Anisotropic two-photon Rabi model: bounds on ⟨σz⟩

A doublet (σz = ±1, σ₊ = σ₋† = |↑⟩⟨↓|) couples to an untruncated oscillator a. In units of a's quantum,
H = a†a + 1.5σz + 0.25(a²σ₊ + a†²σ₋) + 0.2(a†²σ₊ + a²σ₋).
Enclose ⟨σz⟩ in the lowest of the states that H connects to |0,↓⟩ (no quanta).

Bounds are rounded outwards (lower ones down, upper ones up), and pivots are rounded down. Widths come from the printed numbers.

a²σ₊ annihilates |0,↓⟩, and a†²σ₊ and a†²σ₋ alternately generate |0,↓⟩, |2,↑⟩, |4,↓⟩, |6,↑⟩, |8,↓⟩, …. In this chain d(n) = ⟨n|H|n⟩ and β(n) = ⟨n−1|H|n⟩², counting sites from 0.
|4j,↓⟩: d(2j) = 4j − 1.5, β(2j) = 0.0625(4j)(4j−1).
|4j+2,↑⟩: d(2j+1) = (4j+2) + 1.5 = 4j + 3.5, β(2j+1) = 0.04(4j+2)(4j+1).
Thus d = −1.5, 3.5, 2.5, 7.5, 6.5, 11.5, 10.5, 15.5, … and β = 0, 0.08, 0.75, 1.2, 3.5, 3.6, 8.25, 7.28, ….

The lowest state is a trial state for H + εσz, whose lowest level therefore obeys E(ε) ≤ E(0) + ε⟨σz⟩. So E(0) is needed from above, and E(±ε) from below. The state ψ = (100, −6, 1) has Σψ² = 10037 and Σdψ² = −15000 + 126 + 2.5 = −14871.5, and the links subtract 2(600√0.08 + 6√0.75) ≥ 349.8, so ⟨H⟩ ≤ (−14871.5 − 349.8)/10037 ≤ −1.5165. Its own value of σz, (−10000 + 36 − 1)/10037 ≈ −0.993, is no bound.

For ε = 0.05, d(2j) = 4j − 1.55 and d(2j+1) = 4j + 3.55. For any weight q > 0, a link can lower the energy by at most qψ(n)² + (β/q)ψ(n−1)², by a completed square. So H ≥ diag R, with R(n) = d(n) − q(n) − β(n+1)/q(n+1) and q(0) = 0. The weights q(2j) = 0.625(4j) and q(2j+1) = 0.625(4j+2) give
R(2j) = 4j − 1.55 − 0.625(4j) − 0.064(4j+1) = 1.244j − 1.614,
R(2j+1) = 4j + 3.55 − 0.625(4j+2) − 0.1(4j+3) = 1.1j + 2.
Beyond site 3, R(n) ≥ R(4) = 0.874 ≥ x = −1.5664, so there the pivots of H − x, eliminated inwards by p(n) = d(n) − x − β(n+1)/p(n+1), are at least q(n). From q(4) = 5, rounding down:
p(3): 9.1164 − 3.5/5 → 8.4164
p(2): 4.0164 − 1.2/8.4164 → 3.8738
p(1): 5.1164 − 0.75/3.8738 → 4.9227
p(0): 0.0164 − 0.08/4.9227 → 0.0001
All are positive, so E(0.05) ≥ −1.5664.

For ε = −0.05, d(2j) = 4j − 1.45 and d(2j+1) = 4j + 3.45. The same q gives R(2j) = 1.244j − 1.514 and R(2j+1) = 1.1j + 1.9. Beyond site 3, R(n) ≥ R(4) = 0.974 ≥ x = −1.4671, and from q(4) = 5:
p(3): 8.9171 − 3.5/5 → 8.2171
p(2): 4.0171 − 1.2/8.2171 → 3.871
p(1): 4.9171 − 0.75/3.871 → 4.7233
p(0): 0.0171 − 0.08/4.7233 → 0.0001
So E(−0.05) ≥ −1.4671.

Hence ⟨σz⟩ ≥ (−1.5664 + 1.5165)/0.05 = −0.998 and ⟨σz⟩ ≤ (−1.5165 + 1.4671)/0.05 = −0.988. With more digits in the energies:
last site kept | ε | lower | upper | width/range of σz
1 | ±0.1 | −1.004 | −0.982 | 0.011
1 | ±0.01 | −1.10 | −0.89 | 0.11
1 | ±0.001 | −2.01 | 0.02 | 1.0
3 | ±0.1 | −0.99344 | −0.99282 | 3.1e-4
3 | ±0.01 | −0.99336 | −0.99292 | 2.2e-4
3 | ±0.001 | −0.9951 | −0.9912 | 0.0020
6 | ±0.1 | −0.99342 | −0.99284 | 2.9e-4
6 | ±0.01 | −0.993170 | −0.993112 | 2.9e-5
6 | ±0.001 | −0.9931443 | −0.9931379 | 3.2e-6

The curvature −E″(0) ≈ 0.0057 adds about 0.0057|ε| to the width at small ε, while errors in the energies are divided by |ε|. From the row with last site 6 and ε = ±0.001, −0.9931443 ≤ ⟨σz⟩ ≤ −0.9931379.